The critical coupling of a confined well in two dimensions

(a) A particle in two dimensions is kept in r < 1, with ψ = 0 at r = 1. It has H = p² − λv, with ħ = 1 and v = (1 − r²)². Enclose the coupling λ₁ above which it has a negative level.
(b) Enclose the coupling λ₁ above which it has a negative level with angular momentum ℓ = 1. The rest is as in (a).

Bounds are rounded outwards (lower ones down, upper ones up), and β is rounded up. Gaps and percentages come from the rounded numbers as printed.

(a) The lowest state f is radial. Here ∇²f = f″ + f′/r, with weight r. The wall sets f(1) = 0. Let G invert f ↦ −∇²f; here Grⁿ = (1 − rⁿ⁺²)/((n + 2)²). Then 1/λ₁ is the top eigenvalue of the positive Birman–Schwinger operator K = Gv. The trace of K is (Gv)(0) = 1/4 − 1/8 + 1/36 = 11/72, so λ₁ ≥ 72/11 > 6.545.

For f > 0 and g = Kf, −∇²g = vf, so Barta's inequality and the Rayleigh quotient of g give inf f/g ≤ λ₁ ≤ ∫vfg/∫vg². Integrals use ∫rⁿ = 1/(n + 2) with the weight.

With f = 1 − r², vf = 1 − 3r² + 3r⁴ − r⁶ and g = (1/192)h, where h = 25 − 48r² + 36r⁴ − 16r⁶ + 3r⁸.
  (25 − 23r² + 13r⁴ − 3r⁶)(f/g − 23/3) = 1/3 + 529r²/3 − 299r⁴/3 + 23r⁶ = 23r²(r² − 13/6)² + 1/3 + 2461r²/36 ≥ 0
  ∫vfh = 25/2 − 123/4 + 85/2 − 293/8 + 207/10 − 31/4 + 25/14 − 3/16 = 1217/560
  ∫vh² = 625/2 − 1825/2 + 9529/6 − 1858 + 7799/5 − 2915/3 + 3167/7 − 155 + 673/18 − 57/10 + 9/22 = 165719/3465
So λ₁ ≥ 23/3 > 7.666 and λ₁ ≤ 192·(1217/560)/(165719/3465) < 8.725.

By the trace, K's other eigenvalues are at most 11/72 − 165719/1445796 ≤ 0.039 = β. This f has ∫vf² = 1/2 − 1 + 1 − 1/2 + 1/10 = 1/10, and Temple's inequality for K gives λ₁ ≥ (∫vfg − β∫vf²)/(∫vg² − β∫vfg) = (1217/107520 − 0.039·(1/10))/(165719/127733760 − 0.039·(1217/107520)) > 8.667.

So 8.667 ≤ λ₁ ≤ 8.725, a gap of 0.67% of λ₁ itself. Numerically (uncertified) λ₁ ≈ 8.7074. On the same scale the lower bounds 6.545, 7.666 and 8.667 miss it by 25%, 12% and 0.46%, and the upper by 0.20%.

(b) Writing ψ = re^(iθ)f(r) makes f a radial function in 4 dimensions, with ∇²f = f″ + 3f′/r and weight r³. Let G invert f ↦ −∇²f; here Grⁿ = (1 − rⁿ⁺²)/((n + 2)(n + 4)). The trace of K is (Gv)(0) = 1/8 − 1/12 + 1/48 = 1/16, so λ₁ ≥ 16.

Integrals use ∫rⁿ = 1/(n + 4) with the weight.

With f = 1 − r², vf = 1 − 3r² + 3r⁴ − r⁶ and g = (1/80)h, where h = 4 − 10r² + 10r⁴ − 5r⁶ + r⁸.
  (2 − r²)(2 − 2r² + r⁴)(f/g − 20) = 120r² − 80r⁴ + 20r⁶ = 20r²(r² − 2)² + 40r² ≥ 0
  ∫vfh = 1 − 11/3 + 13/2 − 69/10 + 14/3 − 2 + 1/2 − 1/18 = 2/45
  ∫vh² = 4 − 56/3 + 89/2 − 68 + 217/3 − 388/7 + 493/16 − 110/9 + 33/10 − 6/11 + 1/24 = 6907/55440
So λ₁ ≥ 20 and λ₁ ≤ 80·(2/45)/(6907/55440) = 197120/6907 < 28.54.

By the trace, K's other eigenvalues are at most 1/16 − 6907/197120 ≤ 0.028 = β. This f has ∫vf² = 1/4 − 2/3 + 3/4 − 2/5 + 1/12 = 1/60, and Temple's inequality for K gives λ₁ ≥ (∫vfg − β∫vf²)/(∫vg² − β∫vfg) = (1/1800 − 0.028·(1/60))/(6907/354816000 − 0.028·(1/1800)) > 22.72.

So 22.72 ≤ λ₁ ≤ 28.54, a gap of 21% of λ₁ itself. Numerically (uncertified) λ₁ ≈ 28.090. On the same scale the lower bounds 16.00, 20.00 and 22.72 miss it by 43%, 29% and 19%, and the upper by 1.6%.